Three protons and six neutrons in the 0g9/2 shell with a delta force: bounds on the lowest I = 5/2, T = 3/2 level

Three protons and six neutrons occupy one j = 9/2 orbit, a finite basis of 20 states, as in the simplest model of ⁸⁹Tc on a ⁸⁰Zr core. In MeV,
H = −2 n₀ − 2.06 n₁ − 0.48 n₂ − 0.9 n₃ − 0.25 n₄ − 0.73 n₅ − 0.15 n₆ − 0.8 n₇ − 0.08 n₈ − 1.45 n₉,
where n_J counts the pairs of angular momentum J = 0, …, 9 (isospin 1 for even J, 0 for odd). The pair energies are those of an attractive contact force whose spin-triplet strength is 2 times its singlet strength, scaled and rounded. Bound E, the lowest of the 66 levels with total spin I = 5/2 and isospin T = 3/2.

Bounds are rounded outwards (lower ones down, upper ones up), and the certificate's collected terms down. Gaps and percentages come from the printed numbers.

⟨H⟩ depends only on the mean n_J ≥ 0, so minimizing it under any conditions that every state obeys bounds E from below. There are 9·8/2 = 36 pairs, so E ≥ 36·(−2.06) = −74.16. Written as a sum over pairs, T² fixes Y = n₀ + n₂ + n₄ + n₆ + n₈ at T(T + 1)/2 + 3·9·7/8 = 51/2. Likewise I² fixes X = 2 n₁ + 6 n₂ + 12 n₃ + 20 n₄ + 30 n₅ + 42 n₆ + 56 n₇ + 72 n₈ + 90 n₉ at I(I + 1) + 9·7·j(j + 1) = 35/4 + 6237/4 = 1568. These sum rules give −49.62, at n₀ ≈ 16.85, n₈ = 623/72 and n₉ = 21/2.

The square of the rank-k multipole operator (k = 2, …, 9) can't be negative. Recoupled into pairs, it is G_k = 9 + 2 Σ R_k(J) n_J ≥ 0, with R_k(J) = −10(−1)^J{9/2 9/2 J; 9/2 9/2 k} (a 6j symbol). The isovector one (k ≥ 1) is G′_k = 27 + 2 (Σ_(J even) − 3 Σ_(J odd)) R_k(J) n_J ≥ 0. The SO(5) quasi-spin Casimir gives n₀ = [(9 − v)(17 − v)/4 + t(t + 1) − 15/4]/10 at seniority v and reduced isospin t. State counting allows (v, t) = (3, 3/2), (3, 1/2), (5, 5/2), (5, 3/2) and (5, 1/2), with n₀ = 21/10, 9/5, 17/10, 6/5 and 9/10, and two more, down to 1/5, so 1/5 ≤ n₀ ≤ 21/10.

Of these 19 inequalities the minimum violates ten. Each step imposes the violated one that raises the bound most. Only the closest runners-up are named, and bounds come from the unrounded minima.
1. Imposing n₀ ≤ 21/10 gives E ≥ −28.54, at n₀ = 21/10, n₁ = 21/2, n₂ ≈ 2.09 and n₈ ≈ 21.31. In its place, G₅ (which was −28) would give −34.11, G₇ (which was −25) would give −37.49 and G₃ (which was −27) would give −38.46.
2. G₃ = 9 − (6006 n₀ + 4550 n₁ + 2093 n₂ − 555 n₃ − 2429 n₄ − 2709 n₅ − 1120 n₆ + 1568 n₇ + 2940 n₈ − 1764 n₉)/3003 is −33.4 there. Imposing G₃ ≥ 0 gives E ≥ −27.06, at n₀ = 21/10, n₂ ≈ 13.34, n₆ ≈ 6.05, n₈ ≈ 4.01 and n₉ = 21/2. In its place, G′₉ (which was −31) would give −27.85, G′₂ (which was −29) would give −28.01 and G′₄ (which was −25) would give −28.07.
3. G′₁ = 27 − (198 n₀ − 570 n₁ + 174 n₂ − 450 n₃ + 118 n₄ − 234 n₅ + 30 n₆ + 78 n₇ − 90 n₈ + 486 n₉)/99 is −50.4 there. Imposing G′₁ ≥ 0 gives E ≥ −26.53, at n₀ = 21/10, n₁ ≈ 3.542, n₂ ≈ 5.355, n₆ ≈ 13.224, n₈ ≈ 4.822 and n₉ ≈ 6.958. In its place, G₉ (which was −9.9) would give −26.70.
4. G′₂ = 27 + (66 n₀ − 174 n₁ + 43 n₂ − 69 n₃ + n₄ + 57 n₅ − 32 n₆ + 96 n₇ − 12 n₈ − 108 n₉)/33 is −17.8 there. Imposing G′₂ ≥ 0 gives E ≥ −25.28, at n₀ = 21/10, n₁ ≈ 2.68, n₂ ≈ 4.33, n₄ ≈ 8.93, n₅ ≈ 1.26, n₈ ≈ 10.14 and n₉ ≈ 6.56. In its place, G′₉ (which was −0.71) would give −26.36.
Now all 19 hold. For a certificate, subtract the conditions with rounded multipliers, collect terms, and give all 36 pairs the lowest coefficient:
H ≥ H − 1.33 (21/10 − n₀) − 0.1701 G₃ − 0.06337 G′₁ − 0.1318 G′₂ − 1.02 (Y − 51/2) − 0.007555 (X − 1568)
≥ 28.2627 − 1.4867 n₀ − 1.4873 n₁ − 1.4872 n₂ − 1.0346 n₃ − 1.4872 n₄ − 1.4876 n₅ − 1.4038 n₆ − 1.4678 n₇ − 1.4872 n₈ − 1.4875 n₉
≥ 28.2627 − 36·1.4876 ≥ −25.30. The unrounded certificate, which isn't printed, proves the stronger −25.28.
Leaving out one group at a time, the linear program falls to −26.69 without the G′_k, to −26.07 without seniority and to −25.97 without the odd-rank G_k, and can spare the even-rank G_k.

Trial states in this sector bound E from above. One of greatest G₂, with n_J ≈ 1.11, 1.02, 4.91, 1.55, 5.61, 1.64, 5.14, 1.58, 8.74, 4.70, gives E ≤ −20.24. The best I = 5/2, T = 3/2 vector in 1,423 determinants (0.2 s), with n_J ≈ 1.82, 0.99, 3.79, 1.32, 5.23, 1.71, 6.65, 1.98, 8.00, 4.50, gives E ≤ −20.99. The best vector's excess of 4.31 MeV over −25.30 comes from the certificate's terms (multiplier times value in the unrounded state), led by 0.1318·12.4 for G′₂ (38%), 0.453·1.32 for n₃ (14%), 0.1701·3.50 for G₃ (14%), 0.0838·6.65 for n₆ (13%) and 0.06337·7.76 for G′₁ (11%).

For O of the form a†a†a† (T1) or a†a†a (T2), the three-body terms of O†O + OO† ≥ 0 cancel, which leaves 49 matrix conditions on the n_J, of size ≤ 10. Step 4 violates 30, above all T2 at rank 3/2 and isospin 1/2. That one implies −8 n₀ − 19 n₁ − 3 n₂ + 26 n₃ + 13 n₄ + 24 n₅ + 73 n₆ + 15 n₇ − 56 n₈ + 31 n₉ ≥ 0, where step 4 has −299, and this cut alone gives −24.98. With all 49, a minimum (uncertified) has n_J ≈ 2.10, 1.86, 3.96, 0.76, 5.34, 1.18, 5.69, 1.69, 8.40, 5.00.
conditions | E ≥ | gap | time
sum rules | −49.62 | 738% | <1 ms
linear program | −25.28 | 111% | 3 ms
+ T1 | −24.19 | 82% | 20 ms
+ T2 | −22.96 | 51% | 60 ms
Gaps to the upper bound are shares of the 3.88 MeV of binding below −17.11, the mean energy of all T = 3/2 states. So −22.96 ≤ E ≤ −20.99 MeV, with the lower bound from the T2 row, whose own certificate isn't printed.

Nearby spins have these numbers of levels, two lower bounds and upper bound.
I | levels | linear program | + T1, T2 | E ≤
1/2 | 23 | −24.94 | −22.65 | −19.99
3/2 | 47 | −25.32 | −22.99 | −20.69
5/2 | 66 | −25.28 | −22.96 | −20.99
7/2 | 81 | −25.23 | −22.91 | −21.35
9/2 | 95 | −25.90 | −23.18 | −21.99
11/2 | 101 | −25.08 | −22.75 | −20.89
13/2 | 104 | −24.98 | −22.64 | −21.03
15/2 | 103 | −24.86 | −22.52 | −20.56
The lowest T = 3/2 level lies at or below −21.99. Run on all 23 possible spins, listed or not, the linear program leaves I ≤ 31/2 for it, the least bound among the rest being −21.85 at I = 33/2. Adding T1 and T2 leaves I ≤ 17/2, the least bound among the rest being −21.98 at I = 21/2.